Lower bounds from smaller clusters, for charges (−1, −1, −1, +1, +2) of masses (10, 10, 10, 2, 1) in a plane

Five point charges move in a continuous plane, with H = Σ pᵢ²/2mᵢ + Σᵢ<ⱼ qᵢqⱼ/rᵢⱼ and ħ = 1. Particles 1 to 5 have charges −1, −1, −1, +1, +2 and masses 10, 10, 10, 2, 1. E is the bottom of the spectrum, at zero total momentum. No exclusion principle is imposed, as if identical particles were bosons or all had different internal states. Labels such as 14 name groups of particles. Bound E by splitting H.

Bounds are rounded outwards (lower ones down, upper ones up), with each ν in the sums over pairs rounded down. Gaps, and percentages of them, come from the printed numbers.

If H is split into pieces, E is at least the sum of their ground energies. An attraction −g/r with kinetic energy νk²/2, where the momentum k is conjugate to the separation, has the ground energy −2g²/ν. An isolated pair has ν = 1/mᵢ + 1/mⱼ:
attracting pairs | g | ν | energy alone
14, 24, 34 | 1 | 0.6 | −10/3
15, 25, 35 | 2 | 1.1 | −80/11

Drop the repulsions (12, 13, 23, 45) and divide each particle's kinetic energy equally among its attractions. Rounded down, the pairs get ν₁₄ = ν₂₄ = ν₃₄ = 0.2166; ν₁₅ = ν₂₅ = ν₃₅ = 0.3833, so E ≥ −2[3 × 1/0.2166 + 3 × 4/0.3833] ≥ −90.315. Better, particle 1 gives 0.33 to 14 and 0.67 to 15; 2 gives 0.33 to 24 and 0.67 to 25; 3 gives 0.33 to 34 and 0.67 to 35; 4 gives 1/3 to 14, 1/3 to 24 and 1/3 to 34; 5 gives 1/3 to 15, 1/3 to 25 and 1/3 to 35. Then ν₁₄ = ν₂₄ = ν₃₄ = 0.1996; ν₁₅ = ν₂₅ = ν₃₅ = 0.4003, and E ≥ −2[3 × 1/0.1996 + 3 × 4/0.4003] ≥ −90.016.

At zero total momentum p₁ can be eliminated, and any combination Σcₙpₙ with cⱼ − cᵢ = 1 (and c₁ = 0) is conjugate to the separation of i and j. A semidefinite program picks
k₁₄ = 0.332p₂ + 0.332p₃ + p₄ + 0.238p₅, ν₁₄ = 0.292
k₁₅ = 0.342p₂ + 0.342p₃ + 0.245p₄ + p₅, ν₁₅ = 0.577
k₂₄ = −0.332p₂ + 0.668p₄ − 0.095p₅, ν₂₄ = 0.292
k₂₅ = −0.342p₂ − 0.097p₄ + 0.658p₅, ν₂₅ = 0.577
k₃₄ = −0.332p₃ + 0.668p₄ − 0.095p₅, ν₃₄ = 0.292
k₃₅ = −0.342p₃ − 0.097p₄ + 0.658p₅, ν₃₅ = 0.577
To three decimals, Σνk² is 0.199p₂² + 0.199p₃² + 0.598p₄² + 1.098p₅² + 0.199p₂·p₃ + 0.199p₂·p₄ + 0.2p₂·p₅ + 0.199p₃·p₄ + 0.2p₃·p₅ + 0.2p₄·p₅, and twice the kinetic energy is 0.2p₂² + 0.2p₃² + 0.6p₄² + 1.1p₅² + 0.2p₂·p₃ + 0.2p₂·p₄ + 0.2p₂·p₅ + 0.2p₃·p₄ + 0.2p₃·p₅ + 0.2p₄·p₅. Unrounded, the latter minus the former is positive semidefinite. So E ≥ −2[3 × 1/0.292 + 3 × 4/0.577] ≥ −62.143.

A triple can also keep part of a repulsion. Each takes a positive part of the kinetic form, which fixes its three ν (rounded here, with their shares of the isolated values; the rest of each is spent in triples that lack that pair). Its energy is at least inf (hφ)/φ for its Hamiltonian h and any φ > 0 (Barta). Here log φ is a polynomial of 255 terms in compactified distances, and Bernstein expansions verify the infimum. With optimized shares:
145 (and likewise 245, 345): potential −0.51/r₁₄ − 0.5/r₁₅ + (2/3)/r₄₅, with ν₁₄ = 0.1781 (30%), ν₁₅ = 0.1712 (16%), ν₄₅ = 0.0552 (3.7%). Its pair 14 alone would have −2.921, and the triple is above −2.9601.
124 (and likewise 134, 234): potential −0.245/r₁₄ − 0.245/r₂₄ + 0.23/r₁₂, with ν₁₄ = 0.1199 (20%), ν₂₄ = 0.1199 (20%), ν₁₂ = 0.0051 (2.6%). Its pair 14 alone would have −1.001, and the triple is above −1.3582.
125 (and likewise 135, 235): potential −0.75/r₁₅ − 0.75/r₂₅ + 0.77/r₁₂, with ν₁₅ = 0.3307 (30%), ν₂₅ = 0.3307 (30%), ν₁₂ = 0.0159 (8.0%). Its pair 15 alone would have −3.402, and the triple is above −4.3398.
So E ≥ −3 × 2.9601 − 3 × 1.3582 − 3 × 4.3398 ≥ −25.975.

From above, 300 correlated Gaussians give E ≤ −17.858, in ball arithmetic. Relative to that energy:
pieces | E ≥ | gap | seconds
pairs, equal shares | −90.315 | 406% | –
pairs, tuned shares | −90.016 | 404% | –
pairs, mixed momenta | −62.143 | 248% | 0.03
triples | −25.975 | 45% | 90
Thus −25.975 ≤ E ≤ −17.858, from the row for triples. Triples close 82% of the gap that pairs leave.

The rest is uncertified. The triples' own trial energies add up to −25.755, so up to about 2.7% of their gap comes from bounding them, and the rest from the splitting. With the repulsions dropped, the best triples would give about −58.2. In the Gaussian state the repulsion is 12.8 (12, 13, 23) and 7.40 (45), or 46% of the pairs' gap of 44.285. Each triple's mean in that state exceeds its bound. The last column is the loss, relative to |E|, of the best splitting without that triple and its copies.
triple | mean | excess, over all copies | loss without it
145 (×3) | −1.7871 | 3.5190 | 35%
124 (×3) | −0.9022 | 1.3680 | 7.7%
125 (×3) | −3.2636 | 3.2286 | 83%

The relaxations' optimal ⟨1/r⟩, beside the Gaussian state's:
pairs | coupling | pairs' optimum | triples' optimum | Gaussians
12, 13, 23 | +1 | dropped | 3.6 | 4.25
14, 24, 34 | −1 | 13.7 | 7.2 | 5.43
15, 25, 35 | −2 | 13.9 | 7.6 | 6.59
45 | +2 | dropped | 2.4 | 3.70